First hole band in a continuum model of alternately twisted trilayer MoTe₂ at 2.5°

Take a moiré period of 8.1 nm and a mass of 0.6 mₑ, rounded so that a wave p = (h, j), in reciprocal vectors 60° apart, costs 51|p|² = 51(h² + hj + j²) meV. Summing over g = (1, 0), (−1, 1), (0, −1), and with illustrative couplings, one valley's holes see −16 Σ cos(g·r + 50°) in layer 1, −32 Σ cos(g·r − 50°) in layer 2 and −16 Σ cos(g·r + 50°) in layer 3. Tunnelling out of layer 2 multiplies by −9 Σ exp(iq·r), over q = (−1/3, −1/3), (2/3, −1/3), (−1/3, 2/3). Bloch vector k has p = k + G + K in layers 1 and 3 and k + G − K in layer 2, with K = (1/3, 1/3). G is any reciprocal vector. With bands E₁(k) ≤ E₂(k) ≤ …, bound the first one's width W and the gap Δ = min E₂ − max E₁, and test whether the band is topological.

Bounds not marked as approximate are rounded outwards (lower ones down, upper ones up), scaled squared distances up and margins down. Percentages and bounds on W and Δ come from the printed numbers.

The potential is at least −61.8 and the tunnelling at most 38.2 in norm, so H ≥ 51|p|² − 100. Using that on the waves beyond a cutoff, in the Schur complement, gives a lower matrix to set against Ritz's. At Γ and ±K, combine each wave with its turns by 120°, which takes (1, 0) to (−1, 1), and by 240°, weighted by 1, ωᵐ and ω²ᵐ, with ω = exp(2πi/3). H conserves this rotation index m, and the waves with |p|² ≤ 1/3 give these small matrices:

k | m | layer: diagonal entry | size of coupling | lowest level ≤ | with more waves
Γ | 0 | 1: 17 − 16 cos 50° ≈ 6.72; 2: 17 − 32 cos 50° ≈ −3.57; 3: 17 − 16 cos 50° ≈ 6.72 | 18, 18 | −24.39 | [−36.38, −36.37]
Γ | 1 | 1: 17 − 16 cos 170° ≈ 32.76; 2: 17 − 32 cos 170° ≈ 48.51; 3: 17 − 16 cos 170° ≈ 32.76 | 9, 9 | 25.67 | [2.53, 2.54]
Γ | 2 | 1: 17 − 16 cos 290° ≈ 11.53; 2: 17 − 32 cos 290° ≈ 6.06; 3: 17 − 16 cos 290° ≈ 11.53 | 9, 9 | −4.22 | [−8.56, −8.55]
K | 0 | 1: 17 − 16 cos 50° ≈ 6.715; 2: 0; 3: 17 − 16 cos 50° ≈ 6.715 | 9√3, 9√3 | −18.94 | [−38.51, −38.50]
K | 1 | 1: 17 − 16 cos 290° ≈ 11.53; 3: 17 − 16 cos 290° ≈ 11.53 | 0 | 11.53 | [1.42, 1.43]
K | 2 | 1: 17 − 16 cos 170° ≈ 32.76; 3: 17 − 16 cos 170° ≈ 32.76 | 0 | 32.76 | [6.25, 6.26]
−K | 0 | 1: 0; 2: 17 − 32 cos 50° ≈ −3.57; 3: 0 | 9√3, 9√3 | −23.90 | [−37.84, −37.83]
−K | 1 | 2: 17 − 32 cos 290° ≈ 6.06 | – | 6.06 | [−5.18, −5.17]
−K | 2 | 2: 17 − 32 cos 170° ≈ 48.514 | – | 48.52 | [7.50, 7.51]

In the whole zone |k| ≤ 1/√3, and one lower matrix serves for all levels below 3 if the omitted waves lie higher:

waves | omitted waves at least | upper − lower for E₁ and E₂ at the corners
36 | 51(√(13/3) − 1/√3)² − 100 ≈ 15 | up to about 41
63 | 51(√(19/3) − 1/√3)² − 100 ≈ 92 | up to about 0.32
108 | 51(√(31/3) − 1/√3)² − 100 ≈ 255 | up to about 0.0035
162 | 51(√(49/3) − 1/√3)² − 100 ≈ 512 | up to about 1.5×10⁻⁵

The rotations and a mirror with complex conjugation leave 1/6 of the zone, a triangle with corners Γ = (0, 0), K′ = (2/3, −1/3) and K = (1/3, 1/3) (K′ is equivalent to −K). Cut it into cells, and let μ ≤ E₁ be the lower matrix's least eigenvalue. For any point c, μ − 51|k − c|² is concave in k, so its least value at the corners bounds the whole cell. With rounded entries, four triangles give E₁ ≥ −41.16:

corners | μ there | c | 51 × squared distance to c | least difference
Γ, (1/3, −1/6), (1/6, 1/6) | −36.38, −37.30, −37.55 | (0.2, 0.01) | 2.15, 1.30, 1.05 | −38.60
(1/6, 1/6), (1/3, −1/6), K | −37.55, −37.30, −38.51 | (0.33, 0.11) | 1.06, 3.86, 2.59 | −41.16
(1/3, −1/6), (1/2, 0), K | −37.30, −37.99, −38.51 | (0.33, 0.11) | 3.86, 1.14, 2.59 | −41.16
(1/3, −1/6), K′, (1/2, 0) | −37.30, −37.84, −37.99 | (0.52, −0.16) | 1.85, 1.34, 1.17 | −39.18

From above, freeze each cell's lowest state at its centre. Its energy is convex in k, so the corners prove E₁ ≤ −33.55:

corners | frozen state's energy there
Γ, (1/3, −1/6), (1/6, 1/6) | −34.62, −35.69, −35.86
(1/6, 1/6), (1/3, −1/6), K | −37.10, −33.55, −35.71
(1/3, −1/6), (1/2, 0), K | −33.85, −37.60, −35.42
(1/3, −1/6), K′, (1/2, 0) | −36.07, −36.47, −36.47

E₂ is bounded from below like E₁, after adding to the lower matrix a large multiple of the projector on the centre's lowest state, which has rank one. Conversely, E₁ ≤ −38.50265 at K, E₁ ≥ −36.37438 at Γ and E₂ ≤ −8.55913 at Γ, so Δ ≤ 27.81525 and W ≥ 2.12827. The slack is the distance to that, as a share of it. Now bisect the worst cell repeatedly, each half keeping its parent's bound if that is better. Here the corner values and distances aren't rounded.

triangles, at most | min E₁ ≥ | max E₁ ≤ | min E₂ ≥ | W ≤ | slack | time
4 | −41.12 | −33.55 | −9.24 | 7.57 | 256% | 1.4 s
16 | −38.66 | −36.18 | −8.57 | 2.48 | 17% | 6.0 s
64 | −38.50266 | −36.37425 | −8.56008 | 2.12841 | 0.0066% | 15 s

So 2.12827 ≤ W ≤ 2.12841 and 27.81417 ≤ Δ ≤ 27.81525 meV. The band is isolated, with Δ/W ≥ 13, and has m = 0, 0 and 0 at Γ, K and −K. Up to sign, their sum is the Chern number modulo 3, so that is a multiple of 3, perhaps zero.

As the phase varies from its 50°, these are the lowest state's m and the least margin by which it lies below the next:

phase | Γ | K | −K
10° | 0, by 49 | 0, by 49 | 0, by 44
40° | 0, by 36 | 0, by 44 | 0, by 36
70° | 0, by 6.4 | 0, by 29 | 0, by 11
100° | 2, by 24 | 0, by 27 | 1, by 12
130° | 2, by 28 | 0, by 28 | 1, by 17
160° | 2, by 18 | 0, by 23 | 1, by 7.7

So bands 1 and 2 touch at Γ and −K between 70 and 100°.